A donor in a parabolic dot and a magnetic field

The confinement has ω_x = 2, ω_y = 2 and ω_z = 2, and B = 0.25 lies along z. In effective atomic units and without spin, H = ½(p + A)² + 2x² + 2y² + 2z² − 1/r, with A = (−0.125y, 0.125x, 0). Enclose E, the lowest level with L_z = m = −3 and odd parity under z → −z, in the 3D continuum.

Bounds, including intermediate ones, are rounded outwards (lower ones down, upper ones up). Gaps and percentages come from the printed numbers.

In this sector H = H₀ − 1/r with H₀ = ½p² + (257/128)ρ² + 2z² − 0.375, where ρ² = x² + y². Its transverse frequency is 2.004. Its spectrum in the sector starts at E₀ = 4·2.004 + 1.5·2 − 0.375 ≈ 10.64.

Dropping the harmonic terms leaves the Coulomb level n = 5, so E ≥ −1/50 − 0.375. By the diamagnetic inequality in the half-space z > 0, 0.07(p + A)² − 1/r ≥ −0.125/0.14. The rest of H is at least 9.8909, so E ≥ 8.9980. The tangent (257/128)ρ² ≥ 6.0041 − 4.48875/ρ² turns |m| = 3 into 0.15 and n into 2.15, so dropping the well in z, E ≥ 5.5209. Giving 0.0295p² to the attraction puts its level n = 5 at −0.02/0.059. Then H₀ − 0.0295p² starts at 11.01561·√0.941 − 0.375 ≥ 10.3107. Together, E ≥ 9.9717. From above, the trial function r⁴ e^(−λr) with nℓ = 5g has ⟨H⟩ = 0.5λ² − 0.2λ − 0.375 + 66.1875/λ², and λ = 3.4 gives E ≤ 10.4506.

To prove E ≥ ε, show that H − ε has no negative eigenvalue. For a share t of the kinetic energy, write H − ε = [t(p² + λ²)/2 − 1/r] + W. The bracket is diagonal in the Sturmians, which are Coulomb functions with the common exponent λ and ⟨1/r⟩ = 1. Its entries are tλn − 1, with n = radial nodes + ℓ + 1, so only the first few are negative. If W ≥ 0, then W ≥ WP(PWP)⁻¹PW for any projector P (Aronszajn), and with P on a few Sturmians that leaves a finite matrix. For one function φ, with w = ⟨s, Wφ⟩ on each Sturmian s, the determinant changes sign, so that one negative eigenvalue is lifted, if ⟨φ, Wφ⟩ + Σw²/(tλn − 1) < 0. Sturmians left out of a table have w = 0.

Take t = 0.04837, λ = 4 and ε = 9.9839. Then H₀ − 0.024185p² starts at 11.01561·√0.95163 − 0.375 ≥ 10.37089. That is at least ε + tλ²/2 = 10.37086, so W ≥ 0. For the single Sturmian φ with nℓ = 5g,
  Wφ = [19.0326/r − 18.3589 + (257/128)ρ² + 2z²]φ.
The table has each operator's element between s and φ at λ = 1. By scaling, w is their sum with the weights −18.3589/4 = −4.589725, 2.0078125/4³ ≈ 0.03137207 and 2/4³ = 0.03125, plus 19.0326 for s = φ.
s (nℓ) | overlap | ρ² | z² | w | tλn − 1 | w²/(tλn − 1)
5g | 5 | 120 | 45 | 1.2549 | −0.0326 | −48.306
6g | −√10/2 | −36√10 | −27√10/2 | 2.3514 | 0.16088 | 34.368
7g | 0 | 72√55/11 | 27√55/11 | 2.0917 | 0.35436 | 12.347
7i | 0 | −42√110/11 | 42√110/11 | −0.0048883 | 0.35436 | 6.74e-5
8g | 0 | −12√55/11 | −9√55/22 | −0.34862 | 0.54784 | 0.22185
8i | 0 | 6√385/11 | −6√385/11 | 0.0013065 | 0.54784 | 3.12e-6
The last column and ⟨φ, Wφ⟩ = 1.2549 add up to −0.11 < 0. That lifts the bracket's only negative entry, so E ≥ 9.9839.

Now P takes all Sturmians with n ≤ N. The upper bound is Rayleigh–Ritz's in the same shells, with its own λ, and both are checked in interval arithmetic.
N | functions | λ | t | lower | upper | gap/binding | seconds, given λ
5 | 1 | 4 | 0.0484 | 9.983 | 10.46 | 0.73 | 0.01
6 | 2 | 5 | 0.03634 | 9.984 | 10.12 | 0.21 | 0.01
7 | 4 | 5.5 | 0.03171 | 9.9849 | 10.044 | 0.090 | 0.01
9 | 9 | 4 | 0.0482 | 9.98625 | 9.9922 | 0.0091 | 0.01
11 | 16 | 5 | 0.03623 | 9.98618 | 9.98671 | 8.1e-4 | 0.02
14 | 30 | 5 | 0.03623 | 9.986284 | 9.9863327 | 7.4e-5 | 0.02
18 | 56 | 6 | 0.0277 | 9.98632556 | 9.986326329 | 1.2e-6 | 0.03
24 | 110 | 8 | 0.017 | 9.98632631488 | 9.98632631513 | 3.8e-10 | 0.02
λ and t are only roughly tuned in each row, so a row can do worse than an earlier bound. With E₀ ≈ 10.640609770941, the binding energy obeys 0.65428345581 ≤ E₀ − E ≤ 0.65428345607, and relative gaps use its lower end. The earlier lower bounds fall short of the best upper one by 1590% (free atom), 151% (diamagnetic inequality), 682% (tangent), 2.2% (shared kinetic energy) and 0.37% (one-function projection). For a host like CdTe (mass 0.1, permittivity 10) the energy unit is 27.2 meV, so this level lies about 17.8 meV below E₀ at 5.88 T.

Keeping only the lowest angular momenta, at N = 14 and the same λ, with t searched afresh:
max ℓ | its weight in ψ at N = 24 (uncertified) | lower | upper
4 | 0.99999907 | 9.986277 | 9.986337
6 | 9.3e-7 | 9.986284 | 9.9863327
8 | <1e-12 | 9.986284 | 9.9863327
10 | <1e-12 | 9.986284 | 9.9863327

The best Ritz function's moments (uncertified), with the first trial's in brackets, are ⟨1/r⟩ ≈ 0.660 (0.680), ⟨ρ²⟩ ≈ 1.94 (2.08) and ⟨z²⟩ ≈ 0.728 (0.779).

Other levels, bounded the same way:
sector | level | lower | upper | level − E ≥ | ≤
m = 0, even in z | 1 | 1.22658 | 1.22659 | −8.75975 | −8.75973
m = 0, odd in z | 1 | 3.90179 | 3.90186 | −6.08454 | −6.08446
m = −1, even in z | 1 | 3.78027 | 3.78035 | −6.20606 | −6.20597

Varying a factor on the confining frequencies:
factor | E₀ | binding at least | at most
0.3 | 2.977 | 0.36336 | 0.36339
0.7 | 7.347 | 0.54870 | 0.54871
1 | 10.64 | 0.65428 | 0.65429
1.4 | 15.04 | 0.77289 | 0.77290